Bottom of the lowest band, from local energies, in a tetragonal lattice with space group P4₁22

A particle in the infinite continuum has H = −∇² + V, where

V = C₁ + 2 C₂
C₁ = cos x + cos y
C₂ = sin x sin z − sin y cos z

The coordinates are the phases bᵢ·r of the cell's reciprocal basis, so ∇² = ∂x² + ∂y² + 0.75∂z², with energies in units of ħ²b₁²/2m. Reciprocal vectors G = (h, j, l) have integer entries, and |G|² = h² + j² + 0.75l². Bound the least energy E₀, which is measured from V's mean.

Bounds and percentage ranges are rounded outwards (lower limits down, upper ones up). Percentages come from the printed numbers.

Term by term V ≥ −(1×2 + 2×2) = −6, and subdividing the cell proves V ≥ v = −3.47. To improve on E₀ ≥ −3.47, write H = (∇ + ∇S)†·(∇ + ∇S) + ε, with S real and periodic. Here ε = V + ∇²S − |∇S|² is the local energy of exp(−S). The first term is nonnegative and annihilates exp(−S), so min ε ≤ E₀ ≤ max ε (Barta).

Build S from C₁ and C₂. Each symmetrized wave C below has −∇²C = tC, so its coefficient in ∇Cᵢ·∇Cⱼ is that in CᵢCⱼ times (tᵢ + tⱼ − t)/2.

wave | t | size at most
C₁ | 1 | 2
C₂ | 1.75 | 2
C₃ = cos x cos y | 2 | 1
C₄ = cos x sin y cos z − sin x cos y sin z | 2.75 | 2
C₅ = cos 2x + cos 2y | 4 | 2
C₆ = sin 2x sin z − sin 2y cos z | 4.75 | 2
C₇ = sin x sin y sin 2z | 5 | 1
C₈ = cos 2x cos 2z − cos 2y cos 2z | 7 | 2

C₁² = 1 + 2 C₃ + (1/2) C₅, so |∇C₁|² = 1 − (1/2) C₅
C₁C₂ = −C₄ + (1/2) C₆, so ∇C₁·∇C₂ = −(1/2) C₆
C₂² = 1/2 − (1/4) C₅ − C₇ + (1/4) C₈, so |∇C₂|² = 7/8 + (1/16) C₅ + (3/4) C₇ − (7/16) C₈

For S = s₁C₁ + s₂C₂, ε has mean −s₁² − 0.875 s₂², and its terms include C₁ times 1 − s₁ and C₂ times 2 − 1.75 s₂.

The coefficients 1 and 8/7 would make ∇²S cancel V. Tuned for a term-by-term estimate, S = 0.23 C₁ + 0.64 C₂ gives
ε = −0.4113 + 0.77 C₁ + 0.88 C₂ + 0.00085 C₅ + 0.1472 C₆ − 0.3072 C₇ + 0.1792 C₈.
The waves add up to at most 4.262 in size, so E₀ ≥ −4.68, which is no better than v.

Tuned for the true minimum, S = 0.45 C₁ + 0.63 C₂ gives
ε = −0.5497875 + 0.55 C₁ + 0.8975 C₂ + 0.07644375 C₅ + 0.2835 C₆ − 0.297675 C₇ + 0.17364375 C₈.
Subdivision proves −1.76 ≤ ε ≤ 1.7 everywhere.

Since min ε is concave in S, it can be maximized numerically, and then proved by subdivision. The listed waves join S in order of their terms' sizes in the last ε above. The shortfall is measured from the upper end of −1.4334 ≤ E₀ ≤ −1.4333, which Ritz's method and a Schur complement give in 642 fully symmetric functions (the ground state is positive, so it has that symmetry).

waves in S | rounded coefficients of C₁, C₂ | E₀ ≥ | relative shortfall | time
C₁ and C₂ | 0.46, 0.63 | −1.76 | 23% | 0.1 s
+ C₆, C₈ | 0.46, 0.70 | −1.72 | 20% | 0.5 s
+ C₃, C₄, C₅, C₇ | 0.60, 0.81 | −1.523 | 6.3% | 0.5 s
+ 8 more from the previous row's ε | 0.67, 0.87 | −1.489 | 3.9% | 0.7 s
+ 16 more from the previous row's ε | 0.71, 0.91 | −1.453 | 1.4% | 1.4 s

Second-order perturbation theory gives −1²×1/1 − 2²×(1/2)/1.75 ≈ −2.1429, which is provably too low, by 49% to 50% of |E₀|.

Scale V by λ, and compare the first row's bound and relative shortfall with those of the Schur complement on the 3 functions of least t, which lowers λV among the rest to a floor proved afresh for each λ. Barta's bounds use the unrounded coefficients.

λ | E₀ at most | floor of λV | rounded coefficients in S | Barta | Schur
0.25 | −0.1278 | −0.867 | 0.19, 0.24 | −0.224 (75%) | −0.1304 (2.0%)
1 | −1.4333 | −3.47 | 0.46, 0.63 | −1.76 (23%) | −2.23 (56%)
4 | −9.26 | −13.9 | 0.97, 1.5 | −9.90 (6.9%) | −14.87 (61%)
16 | −45.3 | −55.5 | 1.9, 3.2 | −47.0 (3.8%) | −67.0 (48%)

Barta's bound is the higher only at λ = 1, 4 and 16.